Diffusion coefficient of an exclusion process whose hops depend on four neighbours

Each site of an infinite chain is empty (0) or holds a particle (1). Strings of adjacent sites change at these rates:
001000 ⇌ 000100: 1 both ways
001001 ⇌ 000101: 1 both ways
001010 ⇌ 000110: 2 both ways
001011 ⇌ 000111: 5 both ways
011000 ⇌ 010100: 2 both ways
011001 ⇌ 010101: 5 both ways
011010 ⇌ 010110: 3 both ways
011011 ⇌ 010111: 3 both ways
101000 ⇌ 100100: 1 both ways
101001 ⇌ 100101: 2 both ways
101010 ⇌ 100110: 5 both ways
101011 ⇌ 100111: 3 both ways
111000 ⇌ 110100: 5 both ways
111001 ⇌ 110101: 3 both ways
111010 ⇌ 110110: 3 both ways
111011 ⇌ 110111: 1 both ways
In equilibrium the sites are independent, and 0, 1 have probabilities 3/4, 1/4. Particles are conserved, so there is no gap: if nothing else is conserved, hydrodynamics predicts that a wave of small wave number k relaxes at the rate Dk². Bound the Green–Kubo coefficient D.

Bounds are rounded outwards (lower ones down, upper ones up). Percentages come from the printed bounds, and the one after “at least” is rounded down.

The density is 1/4, and the particle number's variance per site is χ = 3/16. By the Varadhan–Spohn formula, Dχ is the infimum of ΣPc(d + δG)². The sum is over the forward moves, of probability P, rate c and particle displacement d, and δG is the change in any weighted count G of local patterns. G = 0 gives Dχ ≤ (243/4096) + (81/4096) + (81/4096)(2) + (27/4096)(5) + (81/4096)(2) + (27/4096)(5) + (27/4096)(3) + (9/4096)(3) + (81/4096) + (27/4096)(2) + (27/4096)(5) + (9/4096)(3) + (27/4096)(5) + (9/4096)(3) + (9/4096)(3) + (3/4096) = 1515/4096, so D ≤ 505/256.

Upper bounds. Let N count a pattern, with * for any site. Scaling one count optimally removes b²/A, where b = ΣPc·d·δG and A = ΣPc·δG². For G = N(1*11) − N(11*1), the flux Pc, in units of 1/65536, splits by (d, δG) as (1, −1): 7074, (1, 0): 13467, (1, 1): 2916, (1, 2): 783. The distinct gains from a pattern of up to 5 sites that contains no 0, alone or less its mirror image:
G | b | A | D ≤
N(1*11) | −81/4096 | 765/8192 | 1.951
N(1**11) | 243/65536 | 0.1212 | 1.973
N(1*111) | −567/65536 | 477/16384 | 1.959
N(1*11) − N(11*1) | −81/2048 | 0.2002 | 1.931
N(1**11) − N(11**1) | 243/32768 | 0.1401 | 1.971
N(1*111) − N(111*1) | −567/32768 | 0.05176 | 1.942
Together, N(1*11) − N(11*1), N(1*111) − N(111*1) and N(1**11) − N(11**1) have A = [[0.20023,0.046349,−567/32768], [0.046349,0.051756,0.039087], [−567/32768,0.039087,0.14013]] and b = (−81/2048, −567/32768, 243/32768). The weights −A⁻¹b = (0.107, 0.340, −0.134) remove b·A⁻¹b, and give D ≤ 1.914.

Lower bounds. Take other reversible rates a, of either sign, on the same moves, such that forward minus backward rates in a window equal h(window less its last site) − h(window less its first). Then ΣPa·δG = 0 for every G, and Cauchy–Schwarz gives Dχ ≥ (ΣPad)²/Σ(Pa²/c).
With each rule padded to 6 sites, take a = 4 for 001000→000100, 6 for 001001→000101, 11 for 001010→000110, 11 for 001011→000111, 11 for 011000→010100, 13 for 011001→010101, 16 for 011010→010110, 16 for 011011→010111, 6 for 101000→100100, 8 for 101001→100101, 13 for 101010→100110, 13 for 101011→100111, 11 for 111000→110100, 13 for 111001→110101, 16 for 111010→110110, 16 for 111011→110111. Then h = 4[**1**] + 2[**1*1] + 7[**11*] − 2[**111] − 2[*1**1] − 5[*1*1*] + 2[*1*11] + 7[*11**] − 2[*111*] − 2[1**1*] + 2[1*1**] + 2[11*1*] − 2[111**], where brackets test a pattern. So Dχ ≥ (195/128)²/(29139/4096), and D ≥ 1.739.

Optimizing over all patterns, or all such rates, within a window:
sites | independent choices of a | D ≥ | D ≤ | seconds
2 | – | – | 1.973 | <0.01
3 | – | – | 1.973 | <0.01
4 | – | – | 1.931 | <0.01
5 | – | – | 1.914 | 0.01
6 | 4 | 1.740 | 1.862 | 0.05
7 | – | – | 1.858 | 0.2
8 | 10 | 1.793 | 1.856 | 0.9
10 | 32 | 1.822 | – | 2

So 1.822 ≤ D ≤ 1.856, a width of 1.8% of the upper bound. The uncorrelated estimate G = 0 is too high by at least 6.2%. With the same rates at other densities (a on 8 sites, G on 7):
density | bound from G = 0 | D ≥ | D ≤
1/28 | 1.087 | 1.081 | 1.083
1/10 | 1.307 | 1.269 | 1.279
1/2 | 2.813 | 2.466 | 2.605
3/4 | 2.536 | 2.350 | 2.426